Conditions for an energy difference from 2-RDM bounds: the valence electrons of alane with its Al–H2, Al–H3 and Al–H4 bonds stretched to 3.15 Å

Alane (AlH₃, SMILES [AlH3]), with its Al–H2, Al–H3 and Al–H4 bonds stretched from 1.55 to 3.15 Å. We keep 6 electrons in 7 atom-centred combinations of RHF/6-31G orbitals, and freeze the other 10. They are 1 = s(Al), 2 = p(Al), 3 = s(H2), 4 = s(H3), 5 = p′(Al), 6 = s(H4), 7 = py(Al).

H = Σ h_pq E_pq + ½ Σ (pq|rs)(E_pq E_rs − δ_qr E_ps), where E_pq = a_p†a_q + b_p†b_q, and a and b annihilate up and down electrons. Our bounds are for this finite model, defined by these rounded integrals, with h_pq = h_qp, (pq|rs) = (qp|rs) = (rs|pq) and all others zero. Repulsion integrals under 3 were replaced by their mean field. All energies are in millihartree.
h11 = −1516, h22 = −1263, h33 = −1189, h44 = −1189, h55 = −1263, h66 = −1189, h77 = −1240, h12 = −11, h13 = −18, h14 = −16, h15 = 11, h16 = −16, h23 = 15, h24 = −22, h26 = 7, h34 = −4, h35 = −15, h36 = −4, h45 = −7, h46 = −3, h56 = 22
(11|11) = 357, (11|22) = 314, (11|33) = 173, (11|44) = 166, (11|55) = 314, (11|66) = 166, (11|77) = 317, (22|22) = 309, (22|33) = 169, (22|44) = 187, (22|55) = 274, (22|66) = 159, (22|77) = 275, (33|33) = 630, (33|44) = 99, (33|55) = 169, (33|66) = 99, (33|77) = 158, (44|44) = 630, (44|55) = 159, (44|66) = 99, (44|77) = 158, (55|55) = 309, (55|66) = 187, (55|77) = 275, (66|66) = 630, (66|77) = 158, (77|77) = 312
(12|12) = 67, (15|15) = 67, (17|17) = 68, (24|24) = 4, (25|25) = 18, (27|27) = 18, (56|56) = 4, (57|57) = 18
(11|12) = −4, (11|13) = −3, (11|15) = 4, (11|23) = 7, (11|24) = −11, (11|26) = 3, (11|35) = −7, (11|45) = −3, (11|56) = 11, (22|12) = 5, (22|23) = 6, (22|24) = −7, (22|35) = −5, (22|56) = 8, (33|12) = −30, (33|13) = −10, (33|15) = 30, (33|23) = 3, (33|24) = −3, (33|25) = −12, (33|34) = 6, (33|35) = −3, (33|36) = 6, (33|56) = 3, (44|12) = 40, (44|14) = −10, (44|15) = 10, (44|24) = −5, (44|25) = 6, (44|34) = 6, (44|35) = −3, (44|46) = 6, (44|56) = 4, (55|15) = −5, (55|23) = 5, (55|24) = −8, (55|35) = −6, (55|56) = 7, (66|12) = −10, (66|15) = −40, (66|16) = −10, (66|23) = 3, (66|24) = −4, (66|25) = 6, (66|36) = 6, (66|46) = 6, (66|56) = 5, (77|23) = 6, (77|24) = −8, (77|35) = −6, (77|56) = 8
(12|13) = 3, (12|14) = −5, (12|24) = 5, (12|35) = −4, (13|15) = −3, (15|16) = 5, (15|23) = −4, (15|56) = 5

Let Δ be the energy of the lowest doublet with 5 electrons less that of the lowest singlet with 6, which is an ionization energy within these orbitals. The difference of two lower bounds only estimates Δ. A rigorous window takes each lower bound against the other state's upper bound, so its width is the sum of the two gaps. Which conditions narrow it? The variational 2-RDM (two-electron reduced density matrix) lower bound, or bootstrap, is a semidefinite program. Its unknowns are the one- and two-body moments (expectation values), and it minimizes ⟨H⟩ under conditions that the true state meets. The moments that it finds, the minimizer, need not be those of any state. They can be taken real, and averaged over spin rotations and the changes of orbitals' signs that leave H unchanged. For an open shell, averaging over rotations makes the program smaller but the bound weaker. We start with the sum rules ⟨N⟩ = 6, ⟨E_pq N⟩ = 6⟨E_pq⟩ and ⟨S²⟩ = 0 for the singlet, or ⟨N⟩ = 5, ⟨E_pq N⟩ = 5⟨E_pq⟩ and ⟨S²⟩ = ¾ for the doublet, and with ⟨O†O⟩ ≥ 0 for every O that removes two electrons (the P condition), adds two (Q) or moves one (G). At each step we try further conditions, going on to larger ones, up to a limit, if none gains much. We shortlist them by their results, and from that list keep for both states the cheapest that narrows the window at least three quarters as much as the best. Where a cost differs between the states we give the larger.

For orbital 1, say, α1 = a1†a1, β1 = b1†b1, α1′ = 1 − α1, n1 = E11, m1 = 2 − n1, q1 = n1 − 1, S1 is its spin, and z1, s1 and d1 project on zero, single and double occupation. Numbers are computed in floating point unless they are called proved. Proved bounds are rounded outwards. Unproved energies and gains can be off by 1 in their last digit, as we round them so that they add up. Working uses the printed numbers, an expectation value given without working uses the unrounded moments, and a 0 may be a small number rounded.

The upper bounds come from trial states. Their main configurations are given as the number of electrons in each orbital, with their weights rounded down.
With 6 electrons, the lowest singlet eigenvector is at −5225.910, with 2111010 33.5%, 2011110 33.5%, 2012010 5.4%, 2011020 5.4%, 2021010 4.5%, 1111110 2.3%.
With 5 electrons, the lowest doublet eigenvector is at −4991.169, with 2011010 85.6%, 2011100 2.2%, 2110010 2.2%, 0011012 1.5%, 0211010 1.3%, 0011210 1.3%.
They put Δ at 234.741.

Step 1. P, Q and G leave gaps of 20.599 and 3.464. So the difference of the two lower bounds has an error of +17.135, and the window on Δ has width 24.063.

We look at the singlet. We show a few of the moments, rounded, in units of 10⁻³. We mostly pick ones that differ a lot from the trial state's, or that a test below depends on.
moment | meaning | trial state | minimizer
d7 | py(Al) doubly occupied | 18 | 34
S2·S6 | spin correlation of p(Al) and s(H4) | 65 | 8
S2·S7 | spin correlation of p(Al) and py(Al) | 0 | 12
S4·S5 | spin correlation of s(H3) and p′(Al) | 65 | 8
S4·S7 | spin correlation of s(H3) and py(Al) | 0 | −10
E21² | a pair from s(Al) to p(Al) | −133 | −246
E51² | a pair from s(Al) to p′(Al) | −133 | −246
Against the trial state, the minimizer changes the terms of H that move no electrons by +9.52. Among the others, it saves most on moving a pair from s(Al) to p(Al) (−7.54), then a pair from s(Al) to p′(Al) (−7.54), then a pair from s(Al) to py(Al) (−5.24).

To find the numbered tests, we scan thousands of simple inequalities at the minimizer, and pick a few that it breaks, favouring short ones with a large estimated gain.

(1) The spin of py(Al) can't pair fully with s(H2), s(H3) and s(H4) at once. They have spin j ≤ 3/2, and its product with a spin ½ is at least −(j + 1)/2. So S7·(S3 + S4 + S6) ≥ −(5/4) s7.
⟨(5/4) s7 + S3·S7 + S4·S7 + S6·S7⟩ = (5/4)(4) + (−9) + (−10) + (−10) = −24, which is impossible. The trial state gives 0.

(2) The spin of p(Al) can couple to py(Al) only while that holds one electron, and S2·S7 is −¾ in a singlet and ¼ in a triplet. So S2·S7 ≤ ¼ s7.
⟨¼ s7 − S2·S7⟩ = ¼(4) − 12 = −11, which is impossible. The trial state gives 0.

We look at the doublet. The unit is now 10⁻⁴.
moment | meaning | trial state | minimizer
S1·S3 | spin correlation of s(Al) and s(H2) | −38 | −395
S1·S4 | spin correlation of s(Al) and s(H3) | −56 | −241
S3·S4 | spin correlation of s(H2) and s(H3) | 5 | −1228
S4·S6 | spin correlation of s(H3) and s(H4) | −6968 | −3556
E31 | an electron from s(Al) to s(H2) | 743 | 1091
Against the trial state, the minimizer changes the terms of H that move no electrons by +8.94. Among the others, it saves most on moving an electron from s(Al) to s(H2) (−1.69), then an electron from s(H3) to p(Al) (−1.49), then an electron from s(H4) to p′(Al) (−1.49).

(3) W = 3 S1·S3 + 2 S1·S4 vanishes unless s(Al) has an unpaired electron. If only orbital 3 has one too, W ≥ −9/4, and if only 4 has, W ≥ −3/2. If both have, W is 5/4 in the quartet and −5/4 ± ½√7 in the doublets. So, rounding down, W ≥ −(21/8) s1.
⟨(21/8) s1 + 3 S1·S3 + 2 S1·S4⟩ = (21/8)(421) + 3(−395) + 2(−241) ≈ −562, which is impossible. The trial state gives 454.

Erdahl's T1 condition is ⟨O†O + OO†⟩ ≥ 0 for any sum O of products of three annihilators. The three-body terms cancel. T2 is like T1, but for products of a creator followed by two annihilators. T2′ extends T2 by letting each of its two squares add its own single annihilators, on any of the same orbitals, to O. Braces limit O to some orbitals. Three sets in braces give the orbitals for each of O's three factors. Doublet or quartet limits O to that spin. We can ask that a few orbitals have a positive reduced density matrix, with only the electron numbers and spins that the other orbitals can complete. Its higher moments are new unknowns, shared with any other condition on those orbitals.
A condition's cost is its number of Lagrange multipliers: one for an equation or inequality, and r(r + 1)/2 for each spin block with r rows, which makes 3724 for P, Q and G. Its gain is the rise in the bound when we add it and solve again.
To search for good orbitals for a type of condition, we estimate the gains of many choices for one state, solve with up to three of the most promising, and list the best for that state. Other candidates may just take the orbitals of a numbered test. In all we solve with 29 conditions, and list 12. From a long list like this one we also drop some at random, but never the best of all for that state.
condition | cost | singlet's gain | doublet's gain | error | width
(2) alone | 1 | 0.298 | 0.003 | +16.840 | 23.762
(1) alone | 1 | 0.652 | 0.022 | +16.505 | 23.389
density matrix of {2,7} | 15 | 0.298 | 0.003 | +16.840 | 23.762
quartet T2 on {1,5,6} | 45 | 0.605 | 0.020 | +16.550 | 23.438
T2 on {1,6}†{1,5,6}{1,5,6} | 192 | 1.157 | 0.048 | +16.026 | 22.858
(3) for every choice of orbitals | 210 | 0.590 | 0.123 | +16.668 | 23.350
T1 on {1,2,5,6} | 220 | 1.596 | 0.165 | +15.704 | 22.302
T1 on {2,4}{1,3,4,6}{2,3,4,6} | 510 | 2.214 | 0.366 | +15.287 | 21.483
T2′ on {1,2,4} | 606 | 2.039 | 0.180 | +15.276 | 21.844
T1 on {1,2,3,5,6} | 875 | 4.044 | 0.572 | +13.663 | 19.447
quartet T2 on {1,2,5}†{1,2,3,4,6}{2,3,4,5,6} | 1035 | 4.847 | 0.523 | +12.811 | 18.693
T2′ on {1,3,4}†{1,2,4,5}{1,2,4,5} | 1882 | 3.134 | 0.222 | +14.223 | 20.707
We keep T1 on {1,2,3,5,6}, and the gaps become 16.555 and 2.892.

Step 2. The singlet has the larger gap. The unit is now 10⁻³.
moment | meaning | trial state | minimizer
d7 | py(Al) doubly occupied | 18 | 41
m1 | holes in s(Al) | 143 | 230
z1 | s(Al) empty | 38 | 79
S2·S6 | spin correlation of p(Al) and s(H4) | 65 | 27
E71² | a pair from s(Al) to py(Al) | −256 | −363

The negative eigenvalues of the whole T1 matrix, over spin orbitals, add up to −944 in those units, with most weight on products of the orbitals 124 (6%), 246 (4%), 234 (4%) and 127 (4%). Those of T2 add up to −4909, led by 1†14 (3%), 1†12 (2%), 1†13 (2%) and 1†16 (2%).

(4) W = S3·S7 − 3 S2·S7 vanishes unless py(Al) has an unpaired electron. If only orbital 3 has one too, W ≥ −¾, and if only 2 has, W ≥ −¾. If both have, W is −½ in the quartet and ½ ± ½√13 in the doublets. So, rounding down, W ≥ −(11/8) s7.
⟨(11/8) s7 + S3·S7 − 3 S2·S7⟩ = (11/8)(16) + (−20) − 3(18) = −52, which is impossible. The trial state gives 0.

(5) This tests the amplitude for moving an electron from s(Al) to p(Al) with the T2 operators u = b1†a1a4, v = b1†a2a4 and w = b4†a1a4, writing (u,v) for ⟨u†v + vu†⟩.
(u,u) = ⟨α1β1′α4 + α1′β1α4′⟩ = ⟨½ m1 − z1 + ⅔ S1·S4⟩ = ½(230) − 79 + ⅔(−27) = 18
(v,v) = ⟨β1′α2α4 + β1α2′α4′⟩ = ⟨¼ − ¼ q2 − ¼ q4 + ¼ m1q2 + ¼ m1q4 + ¼ q2q4 + ⅓ S1·S2 + ⅓ S1·S4 + ⅓ S2·S4⟩ = 250 − ¼(−494) − ¼(59) + ¼(5) + ¼(−3) + ¼(−96) + ⅓(21) + ⅓(−27) + ⅓(−305) ≈ 232
(w,w) = ⟨α1α4β4′ + α1′α4′β4⟩ = ⟨½ s4 + ⅔ S1·S4⟩ = ½(888) + ⅔(−27) = 426
(u,v) = ⟨−a2†a1 + a2†a1β1′ + a2†a1α4⟩ = ⟨−⅓ E21 + ½ E21m1 + ⅙ E21q4 − ⅙ E41E24⟩ = −⅓(43) + ½(−7) + ⅙(−34) − ⅙(310) ≈ −75
(u,w) = ⟨b4†b1α1′ − b4†b1α4⟩ = ⟨−½ E41n4 + ½ E41m1⟩ = −½(116) + ½(13) = −51.5
(v,w) = ⟨−a2†b4†b1a1⟩ = ⟨−½ E21E41⟩ = −½(55) = −27.5
For O = 7u + 2v + w, (O,O) = 49(18) + 4(232) + 426 + 28(−75) + 14(−51.5) + 4(−27.5) = −695, which is impossible. The trial state gives 537.

We solve with 19 conditions, and list 10.
condition | cost | singlet's gain | doublet's gain | error | width
(5) with any coefficients | 6 | 0.314 | 0.004 | +13.353 | 19.129
quartet T2 on {1,2,4} | 45 | 0.769 | 0.021 | +12.915 | 18.657
density matrix of {1,2,4} | 105 | 2.905 | 0.299 | +11.057 | 16.243
density matrix of {2,3,7} | 105 | 0.482 | 0.003 | +13.184 | 18.962
(4) for every choice of orbitals | 210 | 0.374 | 0.019 | +13.308 | 19.054
T2′ on {1,4}†{1,2}{2,4} | 231 | 0.931 | 0.004 | +12.736 | 18.512
T2 on {1,2,4}†{2,4}{1,2,3,4} | 786 | 1.890 | 0.095 | +11.868 | 17.462
T1 on {1,2,4,5,6} | 875 | 2.160 | 0.449 | +11.952 | 16.838
T2′ on {1,2,4}†{1,2,3,4}{1,2,3,4} | 1767 | 2.858 | 0.473 | +11.278 | 16.116
density matrices of {1,2,3,4} and {1,2,4,5} | 1804 | 6.937 | 1.042 | +7.768 | 11.468
We keep the density matrices of {1,2,3,4} and {1,2,4,5}, and the gaps become 9.618 and 1.850.

Step 3. The singlet has the larger gap. The unit is now 10⁻⁴.
moment | meaning | trial state | minimizer
n7 | electrons in py(Al) | 368 | 933
S3·S6 | spin correlation of s(H2) and s(H4) | −2229 | −1590
S5·S7 | spin correlation of p′(Al) and py(Al) | 0 | 143
E71² | a pair from s(Al) to py(Al) | −2559 | −3300
E64n6 | an electron from s(H3) to s(H4), times electrons in s(H4) | −925 | −1335

(6) This tests the amplitude for moving an electron from s(H3) to s(H4) with the T1 operators u = a4b4a6, v = a4a6b6 and w = a4a5b6.
(u,u) = ⟨α4β4α6 + α4′β4′α6′⟩ = ⟨½ − ½ s4 + ½ q4q6⟩ = 442
(v,v) = ⟨α4α6β6 + α4′α6′β6′⟩ = ⟨½ − ½ s6 + ½ q4q6⟩ = 521
(w,w) = ⟨α4α5β6 + α4′α5′β6′⟩ = ⟨¼ + ¼ q4q5 + ¼ q4q6 + ¼ q5q6 + ⅓ S4·S5 − ⅓ S4·S6 − ⅓ S5·S6⟩ = 4031
(u,v) = ⟨b6†b4 − b6†b4α4 − b6†b4α6⟩ = ⟨−½ E64n6 + ½ E64m4⟩ = 489
(u,w) = ⟨−a5†b6†b4a6⟩ = ⟨−⅙ E54 − ⅙ E54q6 − ⅓ E64E56⟩ = −975
(v,w) = ⟨−a6†a5 + a6†a5α4 + a6†a5β6⟩ = ⟨−⅓ E65 + ½ E65n6 + ⅙ E65q4 − ⅙ E45E64⟩ = −174
For O = 5u − 4v + w, (O,O) = 25(442) + 16(521) + 4031 − 40(489) + 10(−975) − 8(−174) = −4501, which is impossible. The trial state gives 7313.

(7) The spin of p′(Al) can couple to py(Al) only while that holds one electron. So S5·S7 ≤ ¼ s7.
⟨¼ s7 − S5·S7⟩ = ¼(275) − 143 ≈ −74, which is impossible. The trial state gives 0.

We solve with 15 conditions, and list 8.
condition | cost | singlet's gain | doublet's gain | error | width
(7) alone | 1 | 0.157 | 0.000 | +7.611 | 11.311
T1 on {4}{6}{4,5,6} | 11 | 0.191 | 0.000 | +7.577 | 11.277
(7) for every choice of orbitals | 42 | 0.163 | 0.011 | +7.616 | 11.294
(6) for every choice of orbitals | 210 | 0.123 | 0.000 | +7.645 | 11.345
T1 on {2,4,5,6} | 220 | 0.472 | 0.053 | +7.349 | 10.943
T1 on {2,4}{1,5,6}{1,4,5,6} | 423 | 0.967 | 0.159 | +6.960 | 10.342
density matrix of {1,2,5,6} | 902 | 3.871 | 0.505 | +4.402 | 7.092
quartet T2 on {1,2,3,5,6} | 1275 | 2.755 | 0.310 | +5.323 | 8.403
We keep the density matrix of {1,2,5,6}, and the gaps become 5.747 and 1.345.

Step 4. The singlet has the larger gap.
moment | meaning | trial state | minimizer
n7 | electrons in py(Al) | 368 | 658
q4q6 | excess electrons in s(H3) times excess electrons in s(H4) | −30 | −93
S6·S7 | spin correlation of s(H4) and py(Al) | 0 | −103
E71² | a pair from s(Al) to py(Al) | −2559 | −3069
E64n6 | an electron from s(H3) to s(H4), times electrons in s(H4) | −925 | −1408

(8) This tests the amplitude for moving an electron from s(H3) to s(H4) with the T1 operators u = a4a6b6, v = a4b4a6 and w = a2b4a6.
(u,u) = ⟨α4α6β6 + α4′α6′β6′⟩ = ⟨½ − ½ s6 + ½ q4q6⟩ = 490
(v,v) = ⟨α4β4α6 + α4′β4′α6′⟩ = ⟨½ − ½ s4 + ½ q4q6⟩ = 471
(w,w) = ⟨α2β4α6 + α2′β4′α6′⟩ = ⟨¼ + ¼ q2q4 + ¼ q2q6 + ¼ q4q6 − ⅓ S2·S4 + ⅓ S2·S6 − ⅓ S4·S6⟩ = 3931
(u,v) = ⟨b6†b4 − b6†b4α4 − b6†b4α6⟩ = ⟨−½ E64n6 + ½ E64m4⟩ = 495
(u,w) = ⟨−a4†b6†b4a2⟩ = ⟨−⅙ E62 − ⅙ E62q4 − ⅓ E42E64⟩ = 897
(v,w) = ⟨−a4†a2 + a4†a2β4 + a4†a2α6⟩ = ⟨−⅓ E42 + ½ E42n4 + ⅙ E42q6 − ⅙ E62E46⟩ = 81
For O = 5u − 4v − w, (O,O) = 25(490) + 16(471) + 3931 − 40(495) − 10(897) + 8(81) = −4405, which is impossible. The trial state gives 7313. Mixing in 4405/11718 ≈ 38% of the trial state would repair it, so alone it can close at most that much of the gap.

We solve with 13 conditions, and list 6.
condition | cost | singlet's gain | doublet's gain | error | width
(8) alone | 1 | 0.114 | 0.000 | +4.288 | 6.978
T1 on {6}{2,4}{4,6} | 16 | 0.184 | 0.000 | +4.218 | 6.908
T1 on {4,6}{1,4,6}{2,5,6} | 259 | 0.814 | 0.103 | +3.691 | 6.175
density matrix of {1,2,3,5} | 902 | 2.566 | 0.336 | +2.172 | 4.190
T2′ on {1,2,3,4,5}†{3}{1,2,3,5} | 1155 | 0.458 | 0.136 | +4.080 | 6.498
T2 on {2,4,5,6}†{2,4,6}{4,5,6} | 1896 | 0.200 | 0.037 | +4.239 | 6.855
We keep the density matrix of {1,2,3,5}, and the gaps become 3.181 and 1.009.

Step 5. The singlet has the larger gap.
moment | meaning | trial state | minimizer
n7 | electrons in py(Al) | 368 | 553
S4·S7 | spin correlation of s(H3) and py(Al) | 0 | −56
E71² | a pair from s(Al) to py(Al) | −2559 | −2936
E64n6 | an electron from s(H3) to s(H4), times electrons in s(H4) | −925 | −1403
E64E56 | electrons from s(H3) to s(H4) and from s(H4) to p′(Al) | 2000 | 2785

(9) This tests the amplitude for moving an electron from s(H3) to s(H4) with the T1 operators u = a4b4a6, v = a4a6b6 and w = b4a5a6.
(u,u) = ⟨α4β4α6 + α4′β4′α6′⟩ = ⟨½ − ½ s4 + ½ q4q6⟩ = 483
(v,v) = ⟨α4α6β6 + α4′α6′β6′⟩ = ⟨½ − ½ s6 + ½ q4q6⟩ = 486
(w,w) = ⟨β4α5α6 + β4′α5′α6′⟩ = ⟨¼ + ¼ q4q5 + ¼ q4q6 + ¼ q5q6 − ⅓ S4·S5 − ⅓ S4·S6 + ⅓ S5·S6⟩ = 1722
(u,v) = ⟨b6†b4 − b6†b4α4 − b6†b4α6⟩ = ⟨−½ E64n6 + ½ E64m4⟩ = 495
(u,w) = ⟨a5†a4 − a5†a4β4 − a5†a4α6⟩ = ⟨−⅙ E54 + ½ E54m4 − ⅙ E54q6 + ⅙ E64E56⟩ = 550
(v,w) = ⟨a4†b6†b4a5⟩ = ⟨⅙ E65 + ⅙ E65q4 + ⅓ E45E64⟩ = −68
For O = 3u − 3v − w, (O,O) = 9(483) + 9(486) + 1722 − 18(495) − 6(550) + 6(−68) = −2175, which is impossible. The trial state gives 3608.

We solve with 26 conditions, and list 11.
condition | cost | singlet's gain | doublet's gain | error | width
(9) with any coefficients | 6 | 0.120 | 0.000 | +2.052 | 4.070
T1 on {4,5,6} | 37 | 0.206 | 0.000 | +1.966 | 3.984
T1 on {2,4}{4,6}{1,5,6} | 218 | 0.707 | 0.120 | +1.585 | 3.363
density matrices of {2,4,6}, {2,4,7}, {2,6,7} and {4,5,6} | 420 | 0.482 | 0.026 | +1.716 | 3.682
T2 on {2,4,5,6}†{4,6}{4,5,6} | 606 | 0.062 | 0.000 | +2.110 | 4.128
density matrix of {1,4,5,6} | 902 | 0.885 | 0.260 | +1.547 | 3.045
T2′ on {1,4,6}†{1,4,6}{3,4,6} | 1446 | 0.026 | 0.093 | +2.239 | 4.071
T2 on {1,2,3,4,5,6}†{6}{1,2,4,5,6} | 1785 | 0.423 | 0.255 | +2.004 | 3.512
T1 on {1,2,3,4,5,6} | 2695 | 0.934 | 0.361 | +1.599 | 2.895
quartet T2 on {1,2,3,4,5,6} | 4095 | 0.783 | 0.430 | +1.819 | 2.977
all of T1 | 6958 | 1.008 | 0.427 | +1.591 | 2.755
We keep the density matrix of {1,4,5,6}, and the gaps become 2.296 and 0.749.

Step 6. The singlet has the larger gap.
moment | meaning | trial state | minimizer
d7 | py(Al) doubly occupied | 184 | 250
n7 | electrons in py(Al) | 368 | 544
S3·S7 | spin correlation of s(H2) and py(Al) | 0 | −39
E71² | a pair from s(Al) to py(Al) | −2559 | −2901
E72E47 | electrons from p(Al) to py(Al) and from py(Al) to s(H3) | −72 | −188

(10) This tests the amplitude for moving an electron from p(Al) to s(H3) with the T2 operators u = b7†b2a7, v = α7a4 and w = β7a4.
(u,u) = ⟨β2α7β7′ + β2′α7′β7⟩ = ⟨½ n7 − d7 − ⅔ S2·S7⟩ = ½(544) − 250 − ⅔(25) ≈ 5.3
(v,v) = ⟨α4α7 + α4′α7⟩ = ⟨½ n7⟩ = ½(544) = 272
(w,w) = ⟨α4β7 + α4′β7⟩ = ⟨½ n7⟩ = ½(544) = 272
(u,v) = ⟨−a4†b7†b2a7⟩ = ⟨−⅙ E42n7 − ⅓ E72E47⟩ = −⅙(247) − ⅓(−188) = 21.5
(u,w) = ⟨a4†b7†b2a7⟩ = ⟨⅙ E42n7 + ⅓ E72E47⟩ = ⅙(247) + ⅓(−188) = −21.5
(v,w) = ⟨α7β7⟩ = ⟨d7⟩ = 250
For O = 2u − v + w, (O,O) = 4(5.3) + 272 + 272 − 4(21.5) + 4(−21.5) − 2(250) ≈ −107, which is impossible. The trial state gives 0.

We solve with 8 conditions, and list 6.
condition | cost | singlet's gain | doublet's gain | error | width
(10) alone | 1 | 0.009 | 0.001 | +1.539 | 3.035
density matrix of {2,4,7} | 105 | 0.040 | 0.004 | +1.511 | 3.001
density matrix of {2,4,5,7} | 902 | 0.132 | 0.010 | +1.425 | 2.903
T2 on {1,2,3,4,5,6}†{1,4,6}{2,4,5} | 6429 | 0.071 | 0.103 | +1.579 | 2.871
all of T1 | 6958 | 0.265 | 0.233 | +1.515 | 2.547
quartet T2 | 10878 | 0.369 | 0.284 | +1.462 | 2.392
We keep all of T1, and the gaps become 2.031 and 0.516.

For comparison, P, Q and G would leave 10.299 and 1.510 with all of T1 at a cost of 6958, or 1.651 and 0.075 with all of T2′ at a cost of 74781.

For the member of the multiplet with Sz = S, which S₊ annihilates, instead of the average over rotations, P, Q and G alone would cost 10675 and leave an energy gap of 1.943 for the doublet.

For the conditions that we kept, the Lagrange multipliers write H as a constant plus terms with nonnegative expectation values (a sum-of-squares certificate, too long to print). Rounding them and the trial states, checking in exact arithmetic and rounding the result outwards proves −5227.942 ≤ E(singlet) ≤ −5225.910 and −4991.686 ≤ E(doublet) ≤ −4991.168.
So 234.224 ≤ Δ ≤ 236.774.